Three strictly correlated electrons in a nanocrystal of 16 cubes

In continuous space, the density ρ is constant on unit cubes, listed with their lowest corners: A (1,3,0) 0.2, B (0,1,1) 0.3, C (1,1,1) 0.3, D (2,1,1) 0.2, E (0,2,1) 0.3, F (1,2,1) 0.2, G (1,3,1) 0.1, H (1,0,2) 0.1, J (1,1,2) 0.3, K (2,1,2) 0.2, L (0,2,2) 0.1, M (1,2,2) 0.1, P (2,2,2) 0.1, Q (0,1,3) 0.1, R (1,1,3) 0.1, Y (0,2,3) 0.3. Pairs at distance d repel with w = 1/d. V is the least mean repulsion of any plan, a joint distribution of the 3 positions with density ρ.

Bounds on V are rounded outwards (lower ones down, upper ones up). Gaps come from the printed numbers.

With ∫rρ = (3.9, 6.1, 6.2) and ∫r²ρ = 36.200, the mean d² of a pair is at most (36.200 − 90.86/3) ≈ 5.913, which would need a fixed centre of mass. As w is falling and convex in d², V ≥ 1.233.

A plan on cell centres becomes a continuous one, with the same distances, when all particles slide together across their cells. This one gives V ≤ 1.493:
probability | cells | d² | repulsion, rounded
0.1 | ABJ | 6, 8, 2 | 0.4082 + 0.3536 + 0.7071 = 1.4689
0.1 | ACY | 5, 11, 6 | 0.4472 + 0.3015 + 0.4082 = 1.1569
0.1 | BDM | 4, 3, 3 | 0.5000 + 0.5774 + 0.5774 = 1.6548
0.1 | BGK | 5, 5, 6 | 0.4472 + 0.4472 + 0.4082 = 1.3026
0.1 | CER | 2, 4, 6 | 0.7071 + 0.5000 + 0.4082 = 1.6153
0.1 | CLP | 3, 3, 4 | 0.5774 + 0.5774 + 0.5000 = 1.6548
0.1 | DEJ | 5, 2, 3 | 0.4472 + 0.7071 + 0.5774 = 1.7317
0.1 | EKQ | 6, 5, 5 | 0.4082 + 0.4472 + 0.4472 = 1.3026
0.1 | FHY | 5, 5, 6 | 0.4472 + 0.4472 + 0.4082 = 1.3026
0.1 | FJY | 2, 5, 3 | 0.7071 + 0.4472 + 0.5774 = 1.7317

For a lower bound, take any plan and round each coordinate up or down at random, independently and without bias, to a mesh of spacing h. That adds a variance of h²/6 on average, so if w″ ≤ κ the repulsion rises by at most κh²/6 for each pair and axis, or 3κh²/2 in all. Lowering 1/d to (3c² − d²)/(2c³) for d < c makes κ = 2/c³. Whatever the plan, each cell's weight goes equally to its corners, giving node occupations m. So for any potential u on the nodes, the rounded plan costs at least the mesh bound, Σmu + min(repulsion − Σu), minimized over all their configurations. For h = 1 and c = 2.5, with an optimal u rounded:
y = 3, z = 0, x = 1, 2: m = 0.025, 0.025; u = 0.131, 0.112
y = 4, z = 0, x = 1, 2: m = 0.025, 0.025; u = 0.026, 0
y = 1, z = 1, x = 0, 1, 2, 3: m = 0.0375, 0.075, 0.0625, 0.025; u = 0.214, 0.322, 0.286, 0.144
y = 2, z = 1, x = 0, 1, 2, 3: m = 0.075, 0.1375, 0.0875, 0.025; u = 0.279, 0.401, 0.371, 0.196
y = 3, z = 1, x = 0, 1, 2: m = 0.0375, 0.1, 0.0625; u = 0.214, 0.322, 0.286
y = 4, z = 1, x = 1, 2: m = 0.0375, 0.0375; u = 0.131, 0.112
y = 0, z = 2, x = 1, 2: m = 0.0125, 0.0125; u = 0.199, 0.164
y = 1, z = 2, x = 0, 1, 2, 3: m = 0.0375, 0.125, 0.1375, 0.05; u = 0.284, 0.412, 0.376, 0.201
y = 2, z = 2, x = 0, 1, 2, 3: m = 0.0875, 0.2, 0.175, 0.0625; u = 0.357, 0.518, 0.469, 0.266
y = 3, z = 2, x = 0, 1, 2, 3: m = 0.05, 0.1, 0.0625, 0.0125; u = 0.284, 0.412, 0.376, 0.201
y = 4, z = 2, x = 1, 2: m = 0.0125, 0.0125; u = 0.199, 0.164
y = 0, z = 3, x = 1, 2: m = 0.0125, 0.0125; u = 0.141, 0.118
y = 1, z = 3, x = 0, 1, 2, 3: m = 0.0125, 0.075, 0.0875, 0.025; u = 0.224, 0.332, 0.296, 0.149
y = 2, z = 3, x = 0, 1, 2, 3: m = 0.0625, 0.125, 0.1, 0.0375; u = 0.289, 0.417, 0.381, 0.206
y = 3, z = 3, x = 0, 1, 2, 3: m = 0.05, 0.0625, 0.025, 0.0125; u = 0.224, 0.332, 0.296, 0.149
y = 1, z = 4, x = 0, 1, 2: m = 0.0125, 0.025, 0.0125; u = 0.071, 0.146, 0.125
y = 2, z = 4, x = 0, 1, 2: m = 0.05, 0.0625, 0.0125; u = 0.106, 0.204, 0.169
y = 3, z = 4, x = 0, 1: m = 0.0375, 0.0375; u = 0.071, 0.146
Rounded down, Σmu is 0.9411 and the minimum is 0.2293, with particles at (1, 0, 2), (2, 2, 2) and (1, 3, 2).

Finer meshes, with upper bounds from sliding plans across cells of side h (the best of which stands for V in gap/V), give
h | nodes | c | mesh bound | 3κh²/2, rounded up | V ≥ | V ≤ | gap/V | time
1 | 55 | 2.5 | 1.170 | 0.192 | 0.978 | 1.493 | 38% | 0.05 s
1/2 | 259 | 2.2 | 1.267 | 0.071 | 1.196 | 1.367 | 13% | 2 s
None of these lower bounds beats the first one, from the moments.

Averages over the finest plan (uncertified):
one electron in | the others' centre | nearest neighbour
A, around (1.5, 3.5, 0.5) | (1.3, 1.7, 2.4) | 2.4
B, around (0.5, 1.5, 1.5) | (1.7, 2.4, 2.2) | 1.9
C, around (1.5, 1.5, 1.5) | (1.2, 2.4, 2.4) | 1.9
D, around (2.5, 1.5, 1.5) | (0.8, 2.1, 2.2) | 1.9
E, around (0.5, 2.5, 1.5) | (1.7, 1.6, 2.3) | 1.9
F, around (1.5, 2.5, 1.5) | (1.0, 1.7, 2.7) | 1.8
G, around (1.5, 3.5, 1.5) | (1.2, 1.5, 2.1) | 2.2
H, around (1.5, 0.5, 2.5) | (1.3, 2.4, 1.9) | 2.1
J, around (1.5, 1.5, 2.5) | (1.2, 2.4, 1.7) | 1.8
K, around (2.5, 1.5, 2.5) | (0.9, 2.2, 1.9) | 2.0
L, around (0.5, 2.5, 2.5) | (1.9, 1.8, 1.8) | 1.9
M, around (1.5, 2.5, 2.5) | (1.3, 1.5, 1.6) | 1.9
P, around (2.5, 2.5, 2.5) | (0.9, 1.7, 1.9) | 2.1
Q, around (0.5, 1.5, 3.5) | (1.5, 2.3, 1.5) | 2.2
R, around (1.5, 1.5, 3.5) | (1.2, 2.3, 1.5) | 2.1
Y, around (0.5, 2.5, 3.5) | (1.5, 1.9, 1.7) | 2.2